Extinction rate of two strains with mutation

Each site of an infinite chain is empty (0) or holds a particle (of strain A or B). Strings of adjacent sites change as follows:
A → 0 at rate 1
B → 0 at rate 0.75
A → B at rate 0.75
B → A at rate 0.5
A0 → AA and 0A → AA at rate 0.25 each
B0 → BB and 0B → BB at rate 0.25 each
AB → 00 and BA → 00 at rate 0.75 each
Bound the gap α above the empty state: the supremum of the rates at which the mean particle number decays exponentially from every finite start.

Bounds are rounded outwards (lower ones down, upper ones up). Percentages come from the printed bounds.

Let [w] count the occurrences of a pattern w, with * for any site, and let a prime denote the expected rate of change. Empty sites can be eliminated, as in [A0] = [A] − [AA] − [AB]. Then
[A]′ = −1.25[A] + 0.5[B] − 0.5[AA] − [AB] − [BA]
[B]′ = 0.75[A] − 0.75[B] − [AB] − [BA] − 0.5[BB]
[AA]′ = 0.5[A] − 4[AA] + 0.25[AB] + 0.25[BA] + 0.5[A*A] − 0.5[AAA] − 0.75[AAB] − 0.5[ABA] − 0.75[BAA]
[AB]′ = 0.75[AA] − 3.75[AB] + 0.5[BB] + 0.5[A*B] − 0.5[AAB] − 0.75[ABA] − 0.5[ABB] − 0.75[BAB]
[BA]′ = 0.75[AA] − 3.75[BA] + 0.5[BB] − 0.75[ABA] + 0.5[B*A] − 0.5[BAA] − 0.75[BAB] − 0.5[BBA]
[BB]′ = 0.5[B] + 0.5[AB] + 0.5[BA] − 3[BB] − 0.75[ABB] + 0.5[B*B] − 0.5[BAB] − 0.75[BBA] − 0.5[BBB]

Lower bounds. These equations need not close. It is enough to find a combination F, at least a multiple of the particle number, with F′ ≤ −γF in every finite configuration; then α ≥ γ.
- F = 5[A] + 6[B] has F′ = −1.75[A] − 2[B] − 2.5[AA] − 11[AB] − 11[BA] − 3[BB]. On the configurations A, B, AA, AB, BA, BB, −F′/F is 0.35, 0.33, 0.60, 1.34, 1.34, 0.58. In general −F′ − 0.33F = 0.1[A] + 0.02[B] + 2.5[AA] + 11[AB] + 11[BA] + 3[BB] ≥ 0, so α ≥ 0.33.
- F = 7[A] + 8[B] − 2[AA] − 3[AB] − 4[BA] − 3[BB] = 3[A] + 5[B] + 4[0A] + 3[0B] + 2[AA] has F′ = −3.75[A] − 4[B] − 0.75[AA] − 5.75[AB] − 2[BA] + 1.5[BB] − [A*A] − 1.5[A*B] + [AAA] + 3[AAB] + 6.25[ABA] + 3.75[ABB] − 2[B*A] − 1.5[B*B] + 3.5[BAA] + 6.75[BAB] + 4.25[BBA] + 1.5[BBB]. On the configurations A, B, AA, AB, BA, BB, −F′/F is 0.54, 0.50, 0.69, 1.13, 0.89, 0.50. In general −F′ − 0.5F = 0.25[A] + 1.75[AA] + 0.75[AB] + 3.75[0AB] + 2.5[0BA] + [A0A] + 1.5[A0B] + 2.25[AAB] + 2.75[AB0] + 0.5[ABB] + 2[B0A] + 1.5[B0B] + 1.5[BA0] + 0.25[BBA] ≥ 0, so α ≥ 0.5.

Upper bounds. Ending the process once its particles span more than 2 sites only speeds the decay. The shapes A, B, AA, AB, BA, BB then have the generator G = [[−2.25,0.75,0.5,0,0,0], [0.5,−1.75,0,0,0,0.5], [2,0,−4,0.75,0.75,0], [0.75,1,0.5,−4.25,0,0.75], [0.75,1,0.5,0,−4.25,0.75], [0,1.5,0,0.5,0.5,−3]]. The vector f = (14, 17, 15, 14, 14, 18) has −Gf = (11.25, 13.75, 11, 11, 11, 14.5) ≤ 0.809f, so α ≤ 0.809. Widths 1, 2, 3, 5, 7 with f optimized give 1.34, 0.803, 0.656, 0.5928, 0.5847 (the last in 2 s).

An F with F′ ≥ −γF likewise gives α ≤ γ. Linear programs over the patterns up to each length, verified in integers, give:
length | α ≥ | α ≤ | seconds
1 | 0.338 | 2.01 | 0.2
2 | 0.528 | 0.827 | 0.2
3 | 0.5777 | 0.642 | 0.3
4 | 0.5827 | 0.600 | 0.8
5 | 0.5833 | 0.5888 | 9.8

So 0.5833 ≤ α ≤ 0.5847, a width of 0.24% of the upper bound. Counts of single sites reach 58% of the upper bound.